The dipole moment μ_z of 3-chloroaniline from density matrices under an energy cap

3-Chloroaniline, C₆H₆ClN, is the planar ring C(NH₂)–CH–C(Cl)–CH–CH–CH, numbered 1 to 6 in that order, with N7 on C1 and Cl8 on C3. The ring atoms lie on a circle in the yz plane, with z pointing from its centre to C1 and numbers increasing from +z towards +y, and outside bonds are radial (120° angles within substituents). It has C1–C2 = 1.41, C2–C3 = 1.39, C3–C4 = 1.40, C4–C5 = 1.40, C5–C6 = 1.39, C6–C1 = 1.41, C1–N7 = 1.38, C3–Cl8 = 1.75, N–H = 1.01 and C–H = 1.09 Å. Ĥ is the Coulomb Hamiltonian of 10 π electrons (56 more are frozen) in 8 orbitals: π₁² π₂² π₃² π₄² π₅² of Hartree–Fock (RHF) in cc-pVDZ, and the 3 virtual π combinations closest to the STO-3G space. Its rounded integrals define a finite-basis problem, not the continuum one. Energies are in mEh, with totals counted from E(RHF) = −744.675 Eh. The Fock levels are π₁ −551 (21% on C1), π₂ −496 (47% on Cl8), π₃ −432 (28% on Cl8), π₄ −338 (30% on C2), π₅ −291 (29% on C4), π₆ 229 (31% on C3), π₇ 247 (35% on C1) and π₈ 460 (20% on C1). Percentages are uncertified weights of orbitals on atoms and, below, of vectors in excitations i → a of the RHF determinant (only the largest are listed).

ψ is the lowest of 1176 ¹A′ states (in Cs), and A is the dipole moment μ_z, Σqz over all charges q, about the centre of nuclear charge (in D). Operators are projected on these states. Enclose ⟨A⟩ in ψ by semidefinite programs over the 1108 elements of the one- and two-electron density matrices, given the electron number N, the spin S and an upper bound U on the energy. Bounds are rounded outwards. Widths are taken from the printed bounds; other table entries, intermediate steps and diagnostics use unrounded values.

The one-electron matrix of A has the rounded eigenvalues −13.55, −6.81, −3.49, −3.46, 3.16, 3.25, 6.6, 7.4, and the frozen electrons add 13.82. Filling the unrounded ones from either end with 5 pairs gives A₋ = −34.5 ≤ A ≤ A₊ = 47.8. Shell by shell, RHF gives 13.819 (frozen electrons) − 2×2.763 (π₁) − 2×0.533 (π₂) + 2×0.021 (π₃) + 2×0.240 (π₄) − 2×2.471 (π₅) ≈ 2.81. Every state has ⟨O†O⟩ ≥ 0 for O ~ aa (D), a†a† (Q) and a†a (G), and ⟨O†O + OO†⟩ ≥ 0 for aaa (T1). For O ~ a†a that keep its spin and spatial symmetry, the eigenstate ψ also obeys 28 Brillouin equations ⟨[Ĥ, O]⟩ = 0 (B) and, being the lowest, stability, ⟨[O†, [Ĥ, O]]⟩ ≥ 0 (St). So ⟨A⟩ lies between the extremes of A over all density matrices that pass these tests and have ⟨Ĥ⟩ ≤ U; no gap is needed. With U = −64.50, from full CI, verified dual solutions give these intervals, whose widths are in units of 0.100, the distance from RHF's 2.807 to the uncertified true 2.707:
conditions | largest block | seconds | energy ≥ | ⟨A⟩ | width
D and occupations ≤ 2 | 36 | 1.9 | −3451 | [−34.5, 47.8] | 820
DQ | 36 | 1.9 | −286 | [−4.7, 13.0] | 180
DQG | 64 | 3.6 | −76 | [0.6, 5.0] | 44
DQG + B | 64 | 4.0 | −76 | [1.9, 3.8] | 19
DQG + T1 | 168 | 11 | −67.0 | [1.7, 3.8] | 21
DQG + T1 + B | 168 | 12 | −67.0 | [2.37, 3.12] | 7.5

B removes 57% of the DQG width. It cannot raise the energy bound, since the relaxed set is closed under orbital rotations. T1 takes the distance from that bound to U from 11.5 to 2.5, for which a square-root law predicts a width of 4.4×√(2.5/11.5) ≈ 2.1; it is 2.1. Keeping occupations between 0 and 2, DQG + B gives [1.7, 4.1] without D, [1.5, 4.9] without Q and [−3.8, 12.2] without G.

On states of this N and S, with the squares O†O sorted by O's spin, the DQG certificates read, with rounded multipliers, A − 0.6 ⪰ 0.0911(U − Ĥ) + squares, whose mean in ψ includes 44% from singlet G, 28% from triplet G and 13% from singlet D; and 5.0 − A ⪰ 0.104(U − Ĥ) + squares, whose mean in ψ includes 41% from singlet G, 26% from triplet G and 15% from singlet Q. DQG's extreme one-electron density matrices (uncertified) differ most in:
element | of A | at the minimum | in ψ | at the maximum
π₅–π₇ | 3.86 | −0.168 | −0.027 | 0.135
π₄–π₆ | 3.37 | −0.094 | 0.022 | 0.116
π₃–π₇ | 0.57 | −0.018 | 0.009 | 0.060
π₁–π₇ | 0.48 | −0.016 | 0.007 | 0.035
The minimum has |⟨[Ĥ, O]⟩| = 150 for the rotation of π₅ into π₇, and a violated doublet T1 condition, led by a(π₄) a(π₄) a(π₆). The maximum has |⟨[Ĥ, O]⟩| = 150 for the rotation of π₅ into π₇, and a violated doublet T1 condition, led by a(π₄) a(π₄) a(π₆).

Looser caps give these intervals, beside the extremes over genuine states under the same cap:
cap U | all ¹A′ states (uncertified) | DQG | DQG + B | DQG + B + St
none | – | [−34.5, 47.8] | [−33.1, 46.6] | [−15.4, 25.7]
0 (RHF) | [−2.2, 8.3] | [−2.6, 9.0] | [0.4, 6.2] | [0.4, 6.2]
−60.7 (CISD) | [1.5, 4.0] | [0.3, 5.4] | [1.8, 4.0] | [1.8, 4.0]
−64.50 (full CI) | [2.670, 2.744] | [0.6, 5.0] | [1.9, 3.8] | [1.9, 3.8]

Under the RHF cap, DQG + B gives a narrower interval than perfect knowledge of which density matrices belong to states would. With no cap, B and St leave 50% of DQG's interval, and B alone 97%. Every interval contains the RHF value, 2.807, so the direction of the correlation shift is not decided. ⟨A⟩ is positive, as DQG is the first to prove.